A massless particle in a hollow Gaussian well: local-energy bounds for a nonlocal operator

In the continuum in three dimensions (ħ = c = 1), H = |p| + V(r), where |p| = √(−∇²) and V = −20r²e^(−r²). Bound the lowest level E for ℓ = 0, ℓ = 1 and ℓ = 3. Gaps are relative to the binding energy.

Bounds are rounded outwards (lower ones down, upper ones up). Gaps come from the printed numbers.

Dividing out r^ℓ turns each sector into the radial problem in D = 3 + 2ℓ dimensions. The kernel of |p| is negative off the diagonal, so Barta's inequality survives: E ≥ inf L, with L = V + (|p|ψ)/ψ, for any positive ψ. Take ψ = z^h Q(z), with z = a²/(a² + r²), h = (D + 1)/2 and a polynomial Q. Since z^h is the Poisson kernel, |p| acts on it by a derivative in a, and further derivatives give |p|z^(h+j) = z^h Tⱼ(z)/a, with T₀ = 2hz − 1 and Tⱼ₊₁ = Tⱼ + [Tⱼ/2 − (1 − z)(hTⱼ + zTⱼ′)]/(h + j). For each number of terms, a is chosen anew and linear programs choose Q, which is rounded to integers, and interval arithmetic proves each infimum. The tables show L at a few radii, the Ritz upper bound from the same functions, and the gap between the two bounds.

For ℓ = 0, D = 3, and the recursion starts with T₀ = −1 + 4z, T₁ = −1/4 − 2z + 6z², T₂ = −1/8 − z/2 − 3z² + 8z³ and T₃ = −5/64 − z/4 − 3z²/4 − 4z³ + 10z⁴.
- a = 1.5 and Q = 1 give L = V + (−2 + 8z)/3 ≥ −6.3, tightest at r ≈ 1.0. This ψ has ⟨|p|⟩ = 1 and ⟨V⟩ ≈ −4.6775.
- a = 1 and Q = 7 − 6z give L = V + (−11 + 80z − 72z²)/(2Q) ≥ −6.1, tightest at r ≈ 1.1.
- a = 0.8 and Q = 9 − 21z + 13z² give L = V + (−215 + 2860z − 6600z² + 4160z³)/(32Q) ≥ −5.77, tightest at r ≈ 1.0.
- a = 1 and Q = 1 + 36z − 83z² + 48z³ give L = V + (−27 − 308z + 3432z² − 6848z³ + 3840z⁴)/(8Q) ≥ −5.59, tightest at r ≈ 1.0.
- a = 1.2 and Q = 132 − 1347z + 5200z² − 8995z³ + 7159z⁴ − 2147z⁵ give L ≥ −5.1, tightest at r ≈ 1.1.
terms | L(0.2) | L(0.6) | L(1.2) | L(2.5) | L(6) | lower | upper | gap | lower bound's time
1 | 1.18 | −3.39 | −5.86 | −0.20 | −0.51 | −6.3 | −3.677 | 54% | 7 ms
2 | −1.03 | −3.30 | −5.76 | −0.35 | −0.65 | −6.1 | −4.068 | 42% | 0.2 s
3 | 3.34 | −4.93 | −5.49 | −0.25 | −0.60 | −5.77 | −4.278 | 31% | 0.2 s
4 | 2.82 | −4.86 | −5.35 | −0.82 | −2.15 | −5.59 | −4.761 | 17% | 0.3 s
6 | −1.91 | −5.04 | −5.02 | −0.58 | 0.06 | −5.1 | −4.846 | 5.2% | 1.9 s
With up to eight terms Ritz reaches −4.877, which leaves a gap of 4.6% of the binding energy, itself about 4.88.

For ℓ = 1, D = 5, and the recursion starts with T₀ = −1 + 6z, T₁ = −1/6 − 2z + 8z², T₂ = −1/16 − 3z/8 − 3z² + 10z³ and T₃ = −1/32 − 3z/20 − 3z²/5 − 4z³ + 12z⁴.
- a = 1.5 and Q = 1 give L = V + (−2 + 12z)/3 ≥ −5.4, tightest at r ≈ 1.1. This ψ has ⟨|p|⟩ = 5/3 and ⟨V⟩ ≈ −4.9182.
- a = 0.8 and Q = 5 − 13z + 9z² give L = V + (−815 + 12630z − 31440z² + 21600z³)/(192Q) ≥ −4.97, tightest at r ≈ 1.1.
- a = 2 and Q = 20 − 98z + 156z² − 77z³ give L = V + (−5285 + 129144z − 578784z² + 896640z³ − 443520z⁴)/(960Q) ≥ −4.8, tightest at r ≈ 1.1.
- a = 1.2 and Q = 134 − 1354z + 5186z² − 8995z³ + 7221z⁴ − 2190z⁵ give L ≥ −4.39, tightest at r ≈ 1.1.
- With two terms the search removed under 15% of the error, so no bound is listed.
terms | L(0.2) | L(0.6) | L(1.2) | L(2.5) | L(6) | lower | upper | gap | lower bound's time
1 | 2.49 | −2.24 | −5.05 | 0.15 | −0.43 | −5.4 | −3.251 | 51% | 6 ms
3 | 7.92 | −4.27 | −4.79 | −0.10 | −0.66 | −4.97 | −3.836 | 27% | 0.3 s
4 | −1.44 | −2.76 | −4.61 | −0.27 | 0.24 | −4.8 | −3.967 | 20% | 0.4 s
6 | 0.49 | −4.28 | −4.35 | 0.20 | 0.08 | −4.39 | −4.217 | 4.1% | 2.5 s
With up to eight terms Ritz reaches −4.237, which leaves a gap of 3.6% of the binding energy, itself about 4.24.

For ℓ = 3, D = 9, and the recursion starts with T₀ = −1 + 10z, T₁ = −1/10 − 2z + 12z², T₂ = −1/40 − z/4 − 3z² + 14z³ and T₃ = −1/112 − z/14 − 3z²/7 − 4z³ + 16z⁴.
- a = 1.2 and Q = 1 give L = V + (−5 + 50z)/6 ≥ −3.54, tightest at r ≈ 1.1. This ψ has ⟨|p|⟩ = 15/4 and ⟨V⟩ ≈ −5.9613.
- a = 0.8 and Q = 11 − 33z + 26z² give L = V + (−167 + 3390z − 9480z² + 7280z³)/(16Q) ≥ −3.25, tightest at r ≈ 1.2.
- a = 1 and Q = 1 + 22z − 61z² + 41z³ give L = V + (−1143 − 12140z + 240480z² − 570080z³ + 367360z⁴)/(560Q) ≥ −3.15, tightest at r ≈ 1.1.
- a = 1.2 and Q = 350 − 3570z + 13870z² − 24698z³ + 20483z⁴ − 6429z⁵ give L ≥ −2.827, tightest at r ≈ 1.2 and 1.7.
- With two terms the search removed under 15% of the error, so no bound is listed.
terms | L(0.25) | L(0.6) | L(1.5) | L(3) | L(6) | lower | upper | gap | lower bound's time
1 | 5.98 | 0.81 | −2.32 | 0.29 | −0.51 | −3.54 | −2.211 | 49% | 7 ms
3 | 12.69 | −1.72 | −2.25 | 0.11 | −0.66 | −3.25 | −2.558 | 25% | 0.3 s
4 | 11.76 | −2.50 | −2.18 | −0.35 | −1.50 | −3.15 | −2.687 | 17% | 0.3 s
6 | 5.399 | −1.439 | −2.695 | 1.390 | 0.145 | −2.827 | −2.7212 | 3.9% | 3.0 s
With up to eight terms Ritz reaches −2.7296, which leaves a gap of 3.6% of the binding energy, itself about 2.73.

The step from ℓ = 0 to ℓ = 1 is between 0.48 and 0.87.